Counting the bound states of a sech-type well in three-dimensional hyperbolic space

(a) A particle in three-dimensional hyperbolic space of curvature −1 has H = −∇² + V with V = −20 sech²r + sech⁴r (ħ²/2m = 1), where r is the distance from a fixed point. How many levels E₀ < E₁ < … lie below the continuum among radial states? Also enclose the highest of them.
(b) As in (a), with V = −20 sech²r + 4 sech⁴r.
(c) As in (a), with V = −20 sech²r + 6 sech⁴r.

Bounds are rounded outwards (lower ones down, upper ones up). Gaps and percentages come from the rounded numbers as printed.

(a) All levels below are those among radial states. Here ∇²ψ = ψ″ + 2ψ′ coth r, with weight sinh²r. Put y = sech²r ∈ (0, 1], so that y′ = −2y tanh r, tanh²r = 1 − y and V = y² − 20y. The continuum starts at 1, which is also the min–max value of any level that doesn't exist.

The Pöschl–Teller potential V₀ = −20y has levels eₙ = 1 − (3 − 2n)² for n < 3/2, and a continuum from 1. Since
  V − V₀ = y² ≥ 0
min–max gives E₂ ≥ 1. So there are at most two levels among radial states.

Take φ = sech²r and the orthogonal χ = (y − 2/5)φ. Matrix elements are taken as (g, Hh) = ∫(g′h′ + Vgh). Averaging over the normalized φ², ⟨yⁿ⁺¹⟩/⟨yⁿ⟩ = 2(n + 1)/(2n + 5), so ⟨y⟩ = 2/5, ⟨y²⟩ = 8/35, ⟨y³⟩ = 16/105 and ⟨y⁴⟩ = 128/1155. Then
  (φ, Hφ) = ⟨4 − 24y + y²⟩ = 4 − 48/5 + 8/35 = −188/35
  (φ, Hχ) = ⟨−8/5 + 88y/5 − 142y²/5 + y³⟩ = −8/5 + 176/25 − 1136/175 + 16/105 = −472/525
  (χ, Hχ) = ⟨16/25 − 256y/25 + 964y²/25 − 184y³/5 + y⁴⟩ = 16/25 − 512/125 + 7712/875 − 2944/525 + 128/1155 = −4016/28875
  ‖χ‖² = ⟨4/25 − 4y/5 + y²⟩ = 4/25 − 8/25 + 8/35 = 12/175
The Ritz values solve (E + 188/35)(E + 1004/495) = 55696/4725, so E₀ ≤ −2564/693 − √((5792/3465)² + 55696/4725) < −7.518 and E₁ ≤ −2564/693 + √((5792/3465)² + 55696/4725) < 0.119. That is below 1, so the count among radial states is exactly two.

The Pöschl–Teller potential V₀ = −12276y/625 has levels eₙ = 1 − (74/25 − 2n)² for n < 37/25, and a continuum from 1. Since
  V − V₀ + 1/25 = 1/25 − 224y/625 + y² = (y − 1/5)² + 26y/625 ≥ 0
min–max gives E₁ ≥ 49/625 − 1/25 = 24/625.

So 0.038 ≤ E₁ ≤ 0.119, a gap of 9.1% of its binding energy (0.887). Numerically (uncertified) E₁ ≈ 0.1126. On the same scale the lower bound misses it by 8.4%, and the upper by 0.72%.

(b) Put y = sech²r ∈ (0, 1], so that y′ = −2y tanh r, tanh²r = 1 − y and V = 4y² − 20y.

The Pöschl–Teller potential V₀ = −20y has levels eₙ = 1 − (3 − 2n)² for n < 3/2, and a continuum from 1. Since
  V − V₀ = 4y² ≥ 0
min–max gives E₂ ≥ 1. So there are at most two levels among radial states.

Take φ = (sech r)^(5/3) and the orthogonal χ = (y − 4/13)φ. Averaging over the normalized φ², ⟨yⁿ⁺¹⟩/⟨yⁿ⟩ = 2(3n + 2)/(6n + 13), so ⟨y⟩ = 4/13, ⟨y²⟩ = 40/247, ⟨y³⟩ = 128/1235 and ⟨y⁴⟩ = 2816/38285. Then
  (φ, Hφ) = ⟨25/9 − 205y/9 + 4y²⟩ = 25/9 − 820/117 + 160/247 = −885/247
  (φ, Hχ) = ⟨−100/117 + 1535y/117 − 3199y²/117 + 4y³⟩ = −100/117 + 6140/1521 − 127960/28899 + 512/1235 = −13344/16055
  (χ, Hχ) = ⟨400/1521 − 1000y/169 + 15155y²/507 − 4201y³/117 + 4y⁴⟩ = 400/1521 − 4000/2197 + 606200/125229 − 537728/144495 + 11264/38285 = −186552/1294033
  ‖χ‖² = ⟨16/169 − 8y/13 + y²⟩ = 16/169 − 32/169 + 40/247 = 216/3211
The Ritz values solve (E + 885/247)(E + 2591/1209) = 2473088/240825, so E₀ ≤ −5059/1767 − √((16538/22971)² + 2473088/240825) < −6.1474 and E₁ ≤ −5059/1767 + √((16538/22971)² + 2473088/240825) < 0.4214. That is below 1, so the count among radial states is exactly two.

The Pöschl–Teller potential V₀ = −285y/16 has levels eₙ = 1 − (11/4 − 2n)² for n < 11/8, and a continuum from 1. Since
  V − V₀ + 5/16 = 5/16 − 35y/16 + 4y² = 4(y − 35/128)² + 55/4096 ≥ 0
min–max gives E₁ ≥ 7/16 − 5/16 = 1/8.

So 0.1250 ≤ E₁ ≤ 0.4214, a gap of 51% of its binding energy (0.584). Numerically (uncertified) E₁ ≈ 0.41560. On the same scale the lower bound misses it by 50%, and the upper by 0.99%.

(c) Put y = sech²r ∈ (0, 1], so that y′ = −2y tanh r, tanh²r = 1 − y and V = 6y² − 20y.

The Pöschl–Teller potential V₀ = −20y has levels eₙ = 1 − (3 − 2n)² for n < 3/2, and a continuum from 1. Since
  V − V₀ = 6y² ≥ 0
min–max gives E₂ ≥ 1. So there are at most two levels among radial states.

Take φ = (sech r)^(3/2) and the orthogonal χ = (y − 1/4)φ. Averaging over the normalized φ², ⟨yⁿ⁺¹⟩/⟨yⁿ⟩ = (2n + 1)/(2(n + 2)), so ⟨y⟩ = 1/4, ⟨y²⟩ = 1/8, ⟨y³⟩ = 5/64 and ⟨y⁴⟩ = 7/128. Then
  (φ, Hφ) = ⟨9/4 − 89y/4 + 6y²⟩ = 9/4 − 89/16 + 3/4 = −41/16
  (φ, Hχ) = ⟨−9/16 + 173y/16 − 107y²/4 + 6y³⟩ = −9/16 + 173/64 − 107/32 + 15/32 = −47/64
  (χ, Hχ) = ⟨9/64 − 257y/64 + 101y²/4 − 141y³/4 + 6y⁴⟩ = 9/64 − 257/256 + 101/32 − 705/256 + 21/64 = −17/128
  ‖χ‖² = ⟨1/16 − y/2 + y²⟩ = 1/16 − 1/8 + 1/8 = 1/16
The Ritz values solve (E + 41/16)(E + 17/8) = 2209/256, so E₀ ≤ −75/32 − √((7/32)² + 2209/256) < −5.289 and E₁ ≤ −75/32 + √((7/32)² + 2209/256) = √8885/32 − 75/32 < 0.602. That is below 1, so the count among radial states is exactly two.

The Pöschl–Teller potential V₀ = −154y/9 has levels eₙ = 1 − (8/3 − 2n)² for n < 4/3, and a continuum from 1. Since
  V − V₀ + 3/8 = 3/8 − 26y/9 + 6y² = 6(y − 1/4)² + y/9 ≥ 0
min–max gives E₁ ≥ 5/9 − 3/8 = 13/72.

So 0.180 ≤ E₁ ≤ 0.602, a gap of 102% of its binding energy (0.412). Numerically (uncertified) E₁ ≈ 0.5879. On the same scale the lower bound misses it by 99%, and the upper by 3.4%.